Two unequal rooms joined by two doors

The hard box 0 < x < 11, 0 < y < 12 has a thin hard wall at x = 7, open for 3 < y < 4 and 6 < y < 8. Bound the lowest levels of the continuum −∇².

Bounds, including those on the lowest level's shift, are rounded outwards (lower ones down, upper ones up). Gaps, percentages and the shift come from the printed numbers.

Without the wall, the first levels are 265π²/17424 = 0.1501 and 157π²/4356 = 0.3557. With the doors shut, the first is 193π²/7056 = 0.2699594. At energy E, the mode sin qy with q = mπ/12 has κ = √(q² − E), and with unit value at the wall and zero at both ends, its slope drops there by D = κ(coth 7κ + coth 4κ).

Weinstein's method lowers the levels by relaxing ψ = 0 on the wall to the single condition ∫gψ dy = 0. Take g = 1 on (0, 2.75), 6 on (2.75, 3), 6 on (4, 4.25), 4 on (4.25, 5.75), 11 on (5.75, 6), 12 on (8, 8.25) and 2 on (8.25, 12), so that G = ∫g sin qy dy = [1 + 5 cos(11q/4) − 6 cos(3q) + 6 cos(4q) − 2 cos(17q/4) + 7 cos(23q/4) − 11 cos(6q) + 12 cos(8q) − 10 cos(33q/4) − 2 cos(12q)]/q. At E = 0.258:

m | κ | D | G | G²/D ≤
1 | 0.435271i | −4.658 | 17.745 | −67.60
2 | 0.1271 | 0.4499 | −0.464 | 0.48
3 | 0.5990 | 1.208 | 1.595 | 2.11
4 | 0.9158 | 1.833 | −5.232 | 14.94
5 | 1.2064 | 2.413 | 1.876 | 1.46
6 | 1.4864 | 2.973 | 5.432 | 9.93
7 | 1.761 | 3.522 | 1.338 | 0.51
8 | 2.032 | 4.064 | −7.103 | 12.42
9 | 2.301 | 4.602 | 2.928 | 1.87
10 | 2.568 | 5.136 | 2.853 | 1.59

The later terms add at most 20.82, for a total of at most −1.47. A negative total means that the constraint removes the one level below E, so λ₁ ≥ 0.258. From above, let ψ solve −∇²ψ = Eψ in each room. Across the doors it is piecewise linear, with 0 at the ends and 3 at 3.5, 6 at 6.5, 6 at 7 and 5 at 7.5. Its transform is F = [−6 sin(3q) + 12 sin(7q/2) − 6 sin(4q) − 12 sin(6q) + 12 sin(13q/2) + 2 sin(7q) + 8 sin(15q/2) − 10 sin(8q)]/q². At E = 0.263:

m | κ | D | F | F²D ≤
1 | 0.440977i | −8.132 | 9.3585 | −712.2
2 | 0.1056 | 0.4327 | −2.581 | 2.9
3 | 0.5949 | 1.200 | −5.208 | 32.6
4 | 0.9130 | 1.827 | 5.716 | 59.7
5 | 1.2044 | 2.409 | 0.688 | 1.2
6 | 1.4847 | 2.969 | −7.5494 | 169.3
7 | 1.7594 | 3.519 | 1.357 | 6.5
8 | 2.0306 | 4.061 | 5.923 | 142.5
9 | 2.2997 | 4.599 | −1.6876 | 13.1
10 | 2.5673 | 5.135 | −1.939 | 19.4

The later terms add at most 199.0, for a total of at most −66. This has the sign of ∫|∇ψ|² − Eψ², so λ₁ ≤ 0.263. With several functions of each kind the sums become matrices, whose negative eigenvalues count the levels. The first row below starts afresh, with a constant g on each piece of wall and a single hat function in each door, and later rows subdivide these, most finely near the wall's tips.

functions g, ψ | λ₁ | λ₂ | λ₃ | λ₄ | λ₁'s gap/shift | time
3, 2 | 0.252 to 0.264 | 0.459 to 0.473 | 0.572 to 0.646 | 0.769 to 0.814 | 131% | 0.1 s
14, 8 | 0.2600 to 0.2616 | 0.4705 to 0.4717 | 0.6238 to 0.6327 | 0.8092 to 0.8114 | 18% | 0.2 s
26, 16 | 0.26062 to 0.26099 | 0.4710 to 0.4713 | 0.6273 to 0.6296 | 0.8103 to 0.8109 | 4.1% | 0.2 s
51, 36 | 0.260790 to 0.260826 | 0.4711 to 0.4712 | 0.6283 to 0.6286 | 0.8105 to 0.8107 | 0.39% | 0.4 s

The shift of λ₁ from the shut room is 0.009133 to 0.009170, and the table divides by the first. That is 7.6% of what removing the wall would give, with 25% of it open.